A Delsarte–Yudin test of the axes through an extended cyclic code of length 22 and dimension 7 over GF(2) as a ground state of exp(−r²) on ℝP²¹

N = 64 undirected axes in ℝ²² act as classical particles. Two at an angle θ have the distance r = sin θ. The energy E sums exp(−r²) over all 2016 pairs, and E₀ is its minimum. The candidate is the axes through the sequences of length 21 over GF(2) that obey the linear recurrence with characteristic polynomial z⁷ + z⁶ + z⁵ + z⁴ + z³ + 1, each followed by its sum, with each symbol replaced by ±1 and the whole vector normalized.

Bounds are rounded outwards (lower ones down, upper ones up). Unlike other decimals, differences from a bound (also as percentages) use its printed value.

Words that differ in w places have the inner product 1 − (1/11)w. The code is linear, and listing it gives each word's partners as 21 at w = 8, 42 at w = 10, 42 at w = 12, 21 at w = 14, 1 at w = 22. Opposite points share an axis, so the counts at ± each inner product are added and halved.

With t = cos²θ, a pair has f(t) = exp(t − 1). The zonal polynomials of ℝP²¹ are P₁ = (22t − 1)/21, P₂ = (208t² − 48t + 1)/161, P₃ = (1456t³ − 728t² + 78t − 1)/805, … Decimals are calculated from unrounded values, and then rounded.
t | partners n | f | P₁ | P₂ | P₃
1/121 | 42 | 0.37093237 | −3/77 | 9041/2357201 | −0.00050220
9/121 | 21 | 0.39628571 | 1/33 | −2969/336743 | 0.0017058
So E/N = ½ Σ n f = 11.95058. The candidate's structure factors S_k = 1 + Σ n P_k are S₁ = 0, S₂ = 328640/336743, S₃ = 1.0147, so it's a 1-design. Any configuration's S_k are sums of squares, and for h = Σ c_k P_k,
2E/N = 64c₀ − h(1) + Σ n (f − h) + Σ_(k≥1) c_k S_k.
A bound needs h ≤ f and c₁, c₂, … ≥ 0.

Interpolating f at its own 1/121, 1/121, 9/121, 9/121 gives Newton coefficients 0.37093237, 0.37093237, 0.18962206, 0.063906904, and h = 0.38571552 + 0.39542004 P₁ + 0.16701102 P₂ + 0.035333144 P₃. It proves E₀/N ≥ 11.85115, and misses the candidate by (c₂S₂ + c₃S₃)/2 ≈ 0.0994.

With S₁ = 0 the 63 partners have the mean t = 1/33, so Jensen's inequality suggests a tangent there. At t = 1/33, f = 0.37919793 and f′ = 0.37919793, so the tangent is h = 0.38494335 + 0.36196166 P₁. The slack f − h = (t − 1/33)² f⁽²⁾(ξ)/2 is nonnegative, like every derivative of f. Hence E₀/N ≥ (64c₀ − h(1))/2 ≈ (64 × 0.38494335 − 0.74690501)/2, and
11.94473 ≤ E₀/N ≤ 11.95058.

These bounds differ by 0.00585, which is 2.9% of the 0.200 saved over random positions. Of the slack, 32.8% comes from t = 1/121 and 67.2% from t = 9/121. The candidate is not a ground state: numerical descent reaches a verified E/N ≤ 11.94549, which is below the candidate's E/N by 0.00509, or 87% of the gap. So 11.94473 ≤ E₀/N ≤ 11.94549.